Raising a 2-RDM bound without knowing the answer: 8 electrons in 7 orbitals of the anion C=[C-]ONC

The anion C₃H₆NO⁻ (SMILES C=[C-]ONC, with its heavy atoms numbered from the left). Bond lengths in Å: C1–C2 1.34; C1–H6 1.11. We keep 8 electrons in 7 localized RHF/6-31G* orbitals, and freeze the other 32. Filled in the mean field: 1 = σ(C1–C2), 2 = σ(C1–H6), 3 = sp(C2), 4 = π(C1–C2). Empty: 5 = π*(C1–C2), 6 = σ*(C1–H6), 7 = σ*(C1–C2).

H = Σ h_pq E_pq + ½ Σ (pq|rs)(E_pq E_rs − δ_qr E_ps), where E_pq = a_p†a_q + b_p†b_q, and a and b annihilate up and down electrons. Our bounds are for this finite model, defined by these rounded integrals, with h_pq = h_qp, (pq|rs) = (qp|rs) = (rs|pq) and all others zero. Repulsion integrals under 15 were replaced by their mean field. All energies are in millihartree.
h11 = −3968, h22 = −3093, h33 = −2764, h44 = −2971, h55 = −2772, h66 = −2328, h77 = −2667, h12 = −110, h13 = −55, h16 = −33, h17 = −29, h23 = 85, h26 = −433, h27 = −105, h36 = 19, h37 = 163, h45 = −20, h57 = 1, h67 = −81
(11|11) = 767, (11|22) = 393, (11|33) = 426, (11|44) = 514, (11|55) = 515, (11|66) = 428, (11|77) = 684, (22|22) = 675, (22|33) = 225, (22|44) = 387, (22|55) = 344, (22|66) = 630, (22|77) = 401, (33|33) = 623, (33|44) = 351, (33|55) = 462, (33|66) = 243, (33|77) = 450, (44|44) = 459, (44|55) = 444, (44|66) = 400, (44|77) = 492, (55|55) = 510, (55|66) = 360, (55|77) = 523, (66|66) = 638, (66|77) = 434, (77|77) = 666
(13|13) = 19, (14|14) = 66, (15|15) = 25, (16|16) = 20, (17|17) = 142, (24|24) = 22, (25|25) = 17, (26|26) = 154, (27|27) = 18, (34|34) = 19, (35|35) = 54, (37|37) = 29, (45|45) = 119, (46|46) = 16, (47|47) = 28, (57|57) = 41, (67|67) = 24
(11|13) = −20, (11|16) = −23, (11|23) = −20, (11|26) = 103, (11|27) = 30, (11|37) = −44, (22|12) = 17, (22|13) = −25, (22|16) = 28, (22|17) = 79, (22|36) = −33, (22|37) = −31, (22|45) = 102, (33|13) = 26, (33|17) = −89, (33|26) = 38, (33|27) = 23, (33|36) = 47, (33|37) = 25, (33|45) = −114, (44|17) = 25, (44|26) = 83, (44|37) = −29, (44|45) = 33, (55|17) = −40, (55|26) = 75, (55|27) = 17, (55|36) = 16, (55|45) = −45, (66|13) = −24, (66|16) = 18, (66|17) = 89, (66|36) = −31, (66|37) = −34, (66|45) = 102, (77|16) = −19, (77|23) = −16, (77|26) = 106, (77|27) = 22, (77|37) = −30
(13|17) = −20, (13|45) = −19, (14|24) = 15, (14|25) = 15, (14|35) = −28, (14|57) = 46, (15|35) = 17, (15|47) = 24, (16|67) = 18, (17|26) = 35, (17|36) = −18, (17|37) = −17, (17|45) = 98, (24|25) = 19, (24|46) = 16, (24|56) = 15, (26|45) = 33, (27|67) = 16, (34|35) = −30, (35|57) = −23, (36|45) = −21, (37|45) = −16

We want a good lower bound on the energy E of the lowest singlet, and will compare with a trial state only at the end. The variational 2-RDM (two-electron reduced density matrix) lower bound, or bootstrap, is a semidefinite program. Its unknowns are the one- and two-body moments (expectation values), and it minimizes ⟨H⟩ under conditions that the true state meets. The moments that it finds, the minimizer, need not be those of any state. They can be taken real, and averaged over spin rotations. We start with the sum rules ⟨N⟩ = 8, ⟨E_pq N⟩ = 8⟨E_pq⟩ and ⟨S²⟩ = 0, and with ⟨O†O⟩ ≥ 0 for every O that removes two electrons (the P condition), adds two (Q) or moves one (G). At each step we try further conditions, going on to larger ones, up to a limit, if none gains much. We shortlist them by their results, and from that list keep the cheapest that gains at least three quarters as much as the best.

For orbital 1, say, n1 = E11, m1 = 2 − n1, S1 is its spin, and s1 projects on single occupation. Numbers are computed in floating point unless they are called proved. Proved bounds are rounded outwards. Unproved energies and gains can be off by 1 in their last digit, as we round them so that they add up. Working uses the printed numbers, an expectation value given without working uses the unrounded moments, and a 0 may be a small number rounded.

Step 1. P, Q and G give −14205.708. We show a few of the moments, rounded, in units of 10⁻⁴.
moment | meaning | minimizer
n5 | electrons in π*(C1–C2) | 696
m4 | holes in π(C1–C2) | 609
n6 | electrons in σ*(C1–H6) | 213
m4n5 | holes in π(C1–C2) times electrons in π*(C1–C2) | 1107
m2n6 | holes in σ(C1–H6) times electrons in σ*(C1–H6) | 374
m1n7 | holes in σ(C1–C2) times electrons in σ*(C1–C2) | 249
S4·S5 | spin correlation of π(C1–C2) and π*(C1–C2) | −69
S5·S7 | spin correlation of π*(C1–C2) and σ*(C1–C2) | −47
S1·S7 | spin correlation of σ(C1–C2) and σ*(C1–C2) | −45
E54² | a pair from π(C1–C2) to π*(C1–C2) | −2904
E62² | a pair from σ(C1–H6) to σ*(C1–H6) | −1795
E71E54 | electrons from σ(C1–C2) to σ*(C1–C2) and from π(C1–C2) to π*(C1–C2) | −1565

Erdahl's T1 condition is ⟨O†O + OO†⟩ ≥ 0 for any sum O of products of three annihilators. The three-body terms cancel. The negative eigenvalues of the whole T1 matrix, over spin orbitals, add up to −1047 in those units, with most weight on products of the orbitals 246 (11%), 126 (9%), 157 (7%) and 457 (5%).

To find the numbered tests, we scan thousands of simple inequalities at the minimizer, and pick a few that it breaks, favouring short ones with a large estimated gain.

(1) The spin of π(C1–C2) can couple to σ*(C1–C2) only while that holds one electron, and S4·S7 is −¾ in a singlet and ¼ in a triplet. So S4·S7 ≤ ¼ s7.
⟨¼ s7 − S4·S7⟩ = ¼(77) − 28 = −8.75, which is impossible.

(2) The spin of σ*(C1–C2) can't pair fully with σ(C1–C2) and π*(C1–C2) at once. They have spin j ≤ 1, and its product with a spin ½ is at least −(j + 1)/2. So S7·(S1 + S5) ≥ −s7.
⟨s7 + S1·S7 + S5·S7⟩ = 77 + (−45) + (−47) = −15, which is impossible.

Braces limit O to some orbitals. Three sets in braces give the orbitals for each of O's three factors. Doublet or quartet limits O to that spin. We can ask that a few orbitals have a positive reduced density matrix, with only the electron numbers and spins that the other orbitals can complete. Its higher moments are new unknowns, shared with any other condition on those orbitals.
A condition's cost is its number of Lagrange multipliers: one for an equation or inequality, and r(r + 1)/2 for each spin block with r rows, which makes 3724 for P, Q and G. Its least eigenvalue is that of its matrix at the current minimizer, in the moments' units, with a row for each distinct product of operators. Its gain is the rise in the bound when we add it and solve again. A density matrix has a row for each allowed state. Higher moments are chosen to make the least eigenvalue as large as possible, even where kept conditions share them.
To search for good orbitals for a type of condition, we estimate the gains of many choices, solve with up to three of the most promising, and list the best. Other candidates may just take the orbitals of a numbered test. In all we solve with 14 conditions, and list 8.
condition | cost | least eigenvalue | gain
(1) alone | 1 | – | 0.057
(1) for every choice of orbitals | 42 | – | 0.071
density matrix of {2,3,6} | 105 | −1.6 | 0.526
density matrix of {1,5,7} | 105 | −0.55 | 0.176
(2) for every choice of orbitals | 105 | – | 0.079
quartet T1 on {1,2,3,4,5,6} | 210 | −8.8 | 0.308
T1 on {2}{1,3,5,6}{1,2,3,5,6,7} | 461 | −16 | 0.778
doublet T1 on {1,2}{3,6,7}{1,2,3,6,7} | 465 | −21 | 0.746
We keep T1 on {2}{1,3,5,6}{1,2,3,5,6,7}, and the bound rises to −14204.930.

Step 2. From here on we mostly pick moments that have changed a lot, or that a test below depends on.
moment | meaning | last minimizer | minimizer
m1 | holes in σ(C1–C2) | 161 | 159
n7 | electrons in σ*(C1–C2) | 179 | 175
m4n7 | holes in π(C1–C2) times electrons in σ*(C1–C2) | 154 | 143
n6n7 | electrons in σ*(C1–H6) times electrons in σ*(C1–C2) | 111 | 89
E54 | an electron from π(C1–C2) to π*(C1–C2) | −529 | −525

T2 is like T1, but for products of a creator followed by two annihilators. The negative eigenvalues of T1 add up to −764, led by 246 (14%), 157 (8%), 126 (5%) and 147 (5%). Those of T2 add up to −4635, led by 4†45 (2%), 5†26 (2%), 4†17 (2%) and 5†17 (2%).

(3) The spin of π*(C1–C2) can couple to σ(C1–C2) only while that holds one electron. So S1·S5 ≤ ¼ s1.
⟨¼ s1 − S1·S5⟩ = ¼(78) − 24 = −4.5, which is impossible.

(4) This tests the amplitude for moving two electrons from σ(C1–C2) and σ(C1–H6) to π(C1–C2) with the T2 operators u = E47a1, v = E24a7 and w = E27a4, writing (u,v) for ⟨u†v + vu†⟩.
(u,u) = ⟨m1 − ½ m1m4 − ½ m1n7 + ½ m4n7 − 2 S4·S7⟩ = 159 − ½(126) − ½(241) + ½(143) − 2(26) = −5, which is already impossible
(v,v) = ⟨m4 − ½ m2m4 + ½ m2n7 − ½ m4n7 − 2 S2·S4⟩ = 611 − ½(66) + ½(62) − ½(143) − 2(−7) = 551.5
(w,w) = ⟨m4 − ½ m2m4 + ½ m2n7 − ½ m4n7 − 2 S2·S7⟩ = 611 − ½(66) + ½(62) − ½(143) − 2(−1) = 539.5
(u,v) = ⟨−½ E41E42⟩ = −½(−61) = 30.5
(u,w) = ⟨−½ E41E42⟩ = −½(−61) = 30.5
(v,w) = ⟨−½ m4 + ¼ m2m4 − ¼ m2n7 + ¼ m4n7 + S2·S4 + S2·S7 − S4·S7⟩ = −½(611) + ¼(66) − ¼(62) + ¼(143) + (−7) + (−1) − 26 ≈ −303
For O = 8u − v − w, (O,O) = 64(−5) + 551.5 + 539.5 − 16(30.5) − 16(30.5) + 2(−303) = −811, which is impossible.

(5) W = 3 S1·S7 − 5 S4·S7 vanishes unless σ*(C1–C2) has an unpaired electron. If only orbital 1 has one too, W ≥ −9/4, and if only 4 has, W ≥ −5/4. If both have, W is −½ in the quartet and −3 or 4 in the doublets. So W ≥ −3 s7.
⟨3 s7 + 3 S1·S7 − 5 S4·S7⟩ = 3(77) + 3(−46) − 5(26) = −37, which is impossible.

Three-positivity is ⟨O†O⟩ ≥ 0 for every O with terms of degree one and three, with the three-body moments as new unknowns. The stability condition is ⟨[O†, [H, O]]⟩ ≥ 0 for every combination O of the E_pq, which keeps N and S and so can't lower the energy.
We solve with 27 conditions, and list 12. From a long list like this one we also drop some at random, but never the best of all.
condition | cost | least eigenvalue | gain
(4) alone | 1 | – | 0.027
(3) alone | 1 | – | 0.011
T2 on {2,4}†{7}{1,4} | 46 | −6.9 | 0.035
density matrix of {2,3,6} | 105 | −1.6 | 0.264
density matrix of {1,4,7} | 105 | −1.1 | 0.115
quartet T1 on {2,3,4,5,6,7} | 210 | −9.1 | 0.171
T1 on {2,6}{2,5,6}{3,4,6} | 259 | −14 | 0.218
doublet T1 on {1,2}{3,6,7}{1,2,3,6,7} | 465 | −11 | 0.332
T1 on {1,2,3,6,7} | 875 | −15 | 0.569
three-positivity on {2,3,6} | 1094 | −20 | 0.253
stability condition | 1225 | – | 0.000
quartet T2 on {1,2,3,4,6,7}†{1,5,6,7}{4,5,6,7} | 1830 | −20 | 0.974
We keep quartet T2 on {1,2,3,4,6,7}†{1,5,6,7}{4,5,6,7}, and the bound rises to −14203.956.

Step 3.
moment | meaning | last minimizer | minimizer
m4n6 | holes in π(C1–C2) times electrons in σ*(C1–H6) | 123 | 69
n6n7 | electrons in σ*(C1–H6) times electrons in σ*(C1–C2) | 89 | 55
S5·S6 | spin correlation of π*(C1–C2) and σ*(C1–H6) | −15 | −5
E71 | an electron from σ(C1–C2) to σ*(C1–C2) | 114 | 119
E73E54 | electrons from sp(C2) to σ*(C1–C2) and from π(C1–C2) to π*(C1–C2) | 542 | 616

The negative eigenvalues of T1 add up to −439, led by 256 (11%), 246 (11%), 357 (7%) and 126 (6%).

We solve with 7 conditions, and list 4.
condition | cost | least eigenvalue | gain
quartet T1 | 630 | −6.0 | 0.222
T1 on {1,2,3,6,7} | 875 | −11 | 0.423
density matrix of {2,3,6,7} | 902 | −0.58 | 0.661
T1 on {2,6}{5,6,7}{1,3,4,6} | 973 | −14 | 0.244
We keep the density matrix of {2,3,6,7}, and the bound rises to −14203.295.

Step 4.
moment | meaning | last minimizer | minimizer
m2m3 | holes in σ(C1–H6) times holes in sp(C2) | 73 | 12
m2n5 | holes in σ(C1–H6) times electrons in π*(C1–C2) | 117 | 67
m3n6 | holes in sp(C2) times electrons in σ*(C1–H6) | 101 | 39
E54² | a pair from π(C1–C2) to π*(C1–C2) | −2858 | −2881
E71² | a pair from σ(C1–C2) to σ*(C1–C2) | −1087 | −1101

The negative eigenvalues of T1 add up to −272, led by 256 (8%), 267 (8%), 167 (7%) and 246 (7%).

We solve with 8 conditions, and list 5.
condition | cost | least eigenvalue | gain
quartet T1 | 630 | −4.7 | 0.143
T1 on {1,2,3,6,7} | 875 | −11 | 0.207
three-positivity on {1,3,7} | 1094 | −4.1 | 0.102
stability condition | 1225 | – | 0.000
T1 on {1,4,5,7}{4,5,6,7}{1,2,3,5,6,7} | 4206 | −10 | 0.446
We keep T1 on {1,4,5,7}{4,5,6,7}{1,2,3,5,6,7}, and the bound rises to −14202.849.

Step 5.
moment | meaning | last minimizer | minimizer
m2m4 | holes in σ(C1–H6) times holes in π(C1–C2) | 45 | 32
m2n5 | holes in σ(C1–H6) times electrons in π*(C1–C2) | 67 | 55
S3·S4 | spin correlation of sp(C2) and π(C1–C2) | −8 | −5
E54² | a pair from π(C1–C2) to π*(C1–C2) | −2881 | −2905
E71E73 | electrons from σ(C1–C2) to σ*(C1–C2) and from sp(C2) to σ*(C1–C2) | 159 | 190

The negative eigenvalues of T1 add up to −133, led by 246 (12%), 357 (7%), 455 (7%) and 256 (6%).

We solve with 9 conditions, and list 4.
condition | cost | least eigenvalue | gain
T1 on {1,2,3,6,7} | 875 | −2.8 | 0.070
density matrix of {1,2,3,7} | 902 | −0.24 | 0.286
three-positivity on {1,3,7} | 1094 | −1.4 | 0.028
doublet T1 on {4,5}{1,2,3,6,7}{1,2,3,6,7} | 1275 | −4.5 | 0.136
We keep the density matrix of {1,2,3,7}, and the bound rises to −14202.563.

We stop here, as the conditions' gains have become small next to their total so far.

How much is still missing? The bound has risen by 3.145, while the sum of T2's negative eigenvalues, in units of 10⁻⁴, has gone from −5884 to −872. But that sum can't see what T2 itself misses, so a small one doesn't mean a small gap. To know, we need an upper bound.
A configuration lists the number of electrons in each orbital. The upper bound comes from a trial state, here the lowest singlet eigenvector, at −14200.469. Its main configurations, with their weights rounded down, are 2222000 95.2%, 2220200 1.9%, 2022020 0.73%, 1221101 0.71%, 2202200 0.29%, 0222002 0.24%. So the gap was 5.239 and is now 2.094, with 60% of it closed.

T2′ extends T2 by letting each of its two squares add its own single annihilators, on any of the same orbitals, to O.
These five additions cost 8301. Leaving out each addition in turn would lose 0.101, 0.130, 0.435, 0.305 and 0.286. For comparison, P, Q and G would leave 1.699 with all of T1 at a cost of 6958, or 0.161 with all of T2′ at a cost of 74781.

For the conditions that we kept, the Lagrange multipliers write H as a constant plus terms with nonnegative expectation values (a sum-of-squares certificate, too long to print). Rounding them and the trial state, checking in exact arithmetic and rounding the result outwards proves −14202.564 ≤ E ≤ −14200.469.
Evaluating the certificate in the trial state shows where the remaining gap is, rounded so as to add up: 0.056 in P, 0.239 in Q, 0.946 in G, 0.059 in T1 on {2}{1,3,5,6}{1,2,3,5,6,7}, 0.202 in quartet T2 on {1,2,3,4,6,7}†{1,5,6,7}{4,5,6,7}, 0.099 in the density matrix of {2,3,6,7}, 0.338 in T1 on {1,4,5,7}{4,5,6,7}{1,2,3,5,6,7} and 0.155 in the density matrix of {1,2,3,7}.